Random isotopes in a harmonic kagome lattice: the zero-point energy

Atoms of mass 1 on the infinite kagome lattice (corner-sharing triangles) have one displacement x each. A site has 4 neighbours. A bond costs ½K(x_i − x_j)², with K = 1. Independently, with probability 1/2, each atom has its mass multiplied by 1/4.
Bound the quantum ground-state energy per atom, e, with ħ = 1.

Bounds and ranges, including those in percent, are rounded outwards (lower ends down, upper ends up). Gaps and other percentages come from the printed bounds.

Let ξ = 1 or 4 be the factor on an atom's inverse mass, so that ξ_k = ⟨ξᵏ⟩ = 5/2, 17/2, 65/2, 257/2, 1025/2. With D the force-constant matrix in mass-weighted coordinates, e = ½ tr √D per atom. This is 0.95346 to 0.95349 if every ξ = 1, and 1.90692 to 1.90697 if every ξ = 4. It is jointly concave in the ξ's and, as a trace norm, jointly convex in their square roots. By Jensen's inequality, the uniform crystal with ξ = 5/2 gives e ≤ 1.5076, and that with ξ = 9/4 = ⟨√ξ⟩² gives e ≥ 1.4301. The latter is also the energy of two pure domains, up to rounding.

At most μ₀ = 1 mode per atom can have ω > 0. The moments μ_k = tr Dᵏ per atom are sums over closed walks on the atoms. Staying has the weight 4/m, and stepping along a bond −K/m. Using one atom j times brings a factor ξ_j:
μ₁ = 4ξ₁ = 10
μ₂ = 16ξ₂ + 4ξ₁² = 161
μ₃ = 64ξ₃ + 48ξ₁ξ₂ − 4ξ₁³ = 6075/2
μ₄ = 256ξ₄ + 256ξ₁ξ₃ + 132ξ₂² − 40ξ₁²ξ₂ = 61108
μ₅ = 1024ξ₅ + 1280ξ₁ξ₄ + 1360ξ₂ξ₃ − 80ξ₁²ξ₃ − 100ξ₁ξ₂² − 40ξ₁³ξ₂ = 1272075

Now 2e sums ω over the modes, and μ_k sums ω²ᵏ. By Hölder's inequality, e ≤ ½√(μ₀μ₁) ≤ 1.5812 and e ≥ ½√(μ₁³/μ₂) ≥ 1.2461. Polynomials that are nonnegative for ω ≥ 0 and have no odd power beyond ω, summed over the modes, do better:
(ω − 2)²(ω − 4)²(ω² + 12ω + 44) = ω⁶ − 48ω⁴ + 1200ω² − 3456ω + 2816 ≥ 0, so 6912e ≤ 2816μ₀ + 1200μ₁ − 48μ₂ + μ₃, or e ≤ 1.4650.
ω(ω − 3)²(ω − 5)²(79ω³ + 1264ω² + 7201ω + 15360) = 79ω⁸ − 5597ω⁶ + 145549ω⁴ − 2066175ω² + 3456000ω ≥ 0, so 6912000e ≥ 2066175μ₁ − 145549μ₂ + 5597μ₃ − 79μ₄, or e ≥ 1.3602.

Such polynomials with n double roots need the moments up to μ_2n, and the best roots are Gauss nodes. The moments are exact, from an expansion in the fluctuations of ξ with the listed number of terms.
n | μ_2n/μ_(2n−1) | terms | e ≥ | e ≤ | gap/upper bound | seconds from n − 1 to n
2 | 20.1 | 86 | 1.377 | 1.458 | 5.6% | 0.002
3 | 21.3 | 461 | 1.412 | 1.444 | 2.2% | 0.002
4 | 21.9 | 2321 | 1.4228 | 1.4389 | 1.1% | 0.005
5 | 22.3 | 11349 | 1.4285 | 1.4372 | 0.61% | 0.02
6 | 22.5 | 54464 | 1.4309 | 1.4364 | 0.38% | 0.1
8 | 22.9 | 1178443 | 1.43304 | 1.43558 | 0.18% | 3
In all, 1.43304 ≤ e ≤ 1.43558.

The random mixture lies 0.1% to 0.4% above two pure domains, so zero-point motion strictly favours demixing. At other probabilities, with n = 7 or the domains for the lower bound:
probability | μ₁ | μ₂ | e ≥ | e ≤ | excess over domains
0.1 | 5.2 | 46.76 | 1.04880 (domains) | 1.05142 | at most 0.25%
0.25 | 7 | 88.25 | 1.1923 | 1.1963 | 0.03% to 0.38%
0.75 | 13 | 238.25 | 1.67027 | 1.67298 | 0.1% to 0.3%
0.9 | 14.8 | 286.76 | 1.81193 | 1.81394 | 0.01% to 0.14%